Classical spins with Kitaev and off-diagonal terms on the diamond lattice, with J₁, K₂ and Γ₂

The infinite diamond lattice has sites (0,0,0), (1,1,1), repeated with periods (2,2,0), (2,0,2) and (0,2,2), with metric R² = x² + y² + z². Each site has a classical unit vector S in three dimensions, and each pair of class 1 has the energy J₁ S·S′ and each pair of class 2 has the energy K₂ S_γS′_γ − Γ₂ n_αn_β(S_αS′_β + S_βS′_α). For the separation (x, y, z) from S to S′, n is the shortest integer vector along it, γ is the axis on which n vanishes, and α, β are the axes on which n is not zero.

class | R² | example | pairs per site
1 | 3 | (0,0,0) to (1,1,1) | 2
2 | 8 | (0,0,0) to (2,2,0) | 6

Bound the ground-state energy per site, E₀, for (J₁, K₂, Γ₂) = (2, 1, −1), (6, 1, 2), (−5, −3, −3) and (2, 1, 1).

Decimal bounds are rounded outwards (lower ones down, upper ones up). Gaps come from the printed bounds.

The Luttinger–Tisza method relaxes |S| = 1 on every site to ⟨|S|²⟩ = 1 on average. The energy is then a quadratic form in Fourier modes, so E₀ ≥ min λ(k), where λ is the lowest eigenvalue of Λ = ½ Σ M e^(ik·r), summed over the separations r from one sublattice to another, with M the matrix of a bond S·MS′. Here k·r = ux + vy + wz, and the sublattices are those of (0,0,0) and (1,1,1). The nonzero upper entries are
Λ(1x,1x) = Λ(2x,2x) = 2K₂ cos 2v cos 2w
Λ(1x,1y) = Λ(2x,2y) = 2Γ₂ sin 2u sin 2v
Λ(1x,1z) = Λ(2x,2z) = 2Γ₂ sin 2u sin 2w
Λ(1x,2x) = Λ(1y,2y) = Λ(1z,2z) = 2J₁(cos u cos v cos w − i sin u sin v sin w)
Λ(1y,1y) = Λ(2y,2y) = 2K₂ cos 2u cos 2w
Λ(1y,1z) = Λ(2y,2z) = 2Γ₂ sin 2v sin 2w
Λ(1z,1z) = Λ(2z,2z) = 2K₂ cos 2u cos 2v

Symmetric points of the zone, with some exact eigenvalues, are:
k₁ = (0°, 0°, 0°): 2K₂ − 2J₁ (×3), 2J₁ + 2K₂ (×3)
k₂ = (90°, 0°, 0°): −2K₂ (×4), 2K₂ (×2)
k₃ = (90°, 45°, 0°): −2K₂ (×2), 0 (×4)
k₄ = (45°, 45°, 45°): −J₁ − 2Γ₂ (×2), J₁ − 2Γ₂ (×2), 4Γ₂ − J₁, J₁ + 4Γ₂

For (2, 1, −1), the largest singular value of M is 2 in class 1 and 1 in class 2, so term by term E₀ ≥ −2·2 − 6·1 = −10.
In floating point, λ = −2, −2, −2, −6 at the symmetric points. The least found is −6, at k₄. A grid of N steps along each reciprocal period misses at most B(2π/N)²/8, where B sums bounds on Λ's second derivatives in those phases. With B = 45/4, the grids N = 8, 64, 8192 (refined only where needed, in interval arithmetic) each have the least λ = −6, and so prove E₀ ≥ −6.87, −6.014, −6.0001, in 1 s.
Collinear spins with periods (2,0,2), (0,2,2), (2,2,−4), pointing along [1,1,−1] at (0,0,0), (5,1,1); [−1,−1,1] at (1,1,1), (4,0,0), have energies per site, coupling by coupling, of (−2, 0, −4) and E = −6. So −6.0001 ≤ E₀ ≤ −6. Relative to the size of the upper bound, the gaps were 67% (terms) and 0.0017% (Luttinger–Tisza, all from the grid and rounding).

For (6, 1, 2), the largest singular value of M is 6 in class 1 and 2 in class 2, so term by term E₀ ≥ −2·6 − 6·2 = −24.
Here λ = −10, −2, −2, −10 at the symmetric points. The least found is −11, at k = (30°, 30°, 0°). With B = 87/4, the grids N = 8, 64, 8192 have the least λ = −10.8758, −10.9980, −11.0000, and so prove E₀ ≥ −12.6, −11.025, −11.0001, in 4 s. The eigenvector there is linearly polarized.
Coplanar spins, optimized in the 8-site cell with periods (2,0,2), (0,2,2), (4,6,−6) (directions not listed), have energies (−9.4868, 1, −2.0000) and E ≤ −10.4868. Coplanar spins at azimuth k·r + φ on the site at r (one φ for each sublattice), with k = (24.9°, 24.9°, 24.9°), φ = (0°, −174.3°), all at polar angle 90° (as whenever none is given), turning right-handedly about (1,1,1) and averaged over a common phase, have energies (−8.9996936, 0.8332313, −2.3335375) and E ≤ −10.4999. So −11.0001 ≤ E₀ ≤ −10.4999. The gaps were 129% (terms) and 4.8% (Luttinger–Tisza).

For (−5, −3, −3), the largest singular value of M is 5 in class 1 and 3 in class 2, so term by term E₀ ≥ −2·5 − 6·3 = −28.
Here λ = −16, −6, 0, −17 at the symmetric points. The least found is −137/8, at k = (32.2°, 32.2°, 32.2°). With B = 261/8, the grids N = 8, 64, 8192 have the least λ = −17.1199, −17.1249, −137/8, and so prove E₀ ≥ −19.7, −17.165, −17.1251, in 3 s. The eigenvector there is linearly polarized.
Collinear spins with periods (2,0,2), (0,2,2), (2,2,−4), pointing along [−1,−1,1] at (0,0,0), (1,1,1); [1,1,−1] at (4,0,0), (5,1,1), have energies (−5, 0, −12) and E = −17. So −17.1251 ≤ E₀ ≤ −17. The gaps were 65% (terms) and 0.74% (Luttinger–Tisza).

For (2, 1, 1), the largest singular value of M is 2 in class 1 and 1 in class 2, so term by term E₀ ≥ −2·2 − 6·1 = −10.
Here λ = −2, −2, −2, −4 at the symmetric points. The least found is −4, at k₄. With B = 45/4, the grids N = 8, 64, 512 each have the least λ = −4, and so prove E₀ ≥ −4.87, −4.014, −4.0003, in 30 s.
Collinear spins with periods (2,0,2), (0,2,2), (2,2,−4), pointing along [−1,1,0] at (0,0,0), (5,1,1); [1,−1,0] at (1,1,1), (4,0,0), have energies (−2, 0, −2) and E = −4. So −4.0003 ≤ E₀ ≤ −4. The gaps were 150% (terms) and 0.0075% (Luttinger–Tisza, all from the grid and rounding).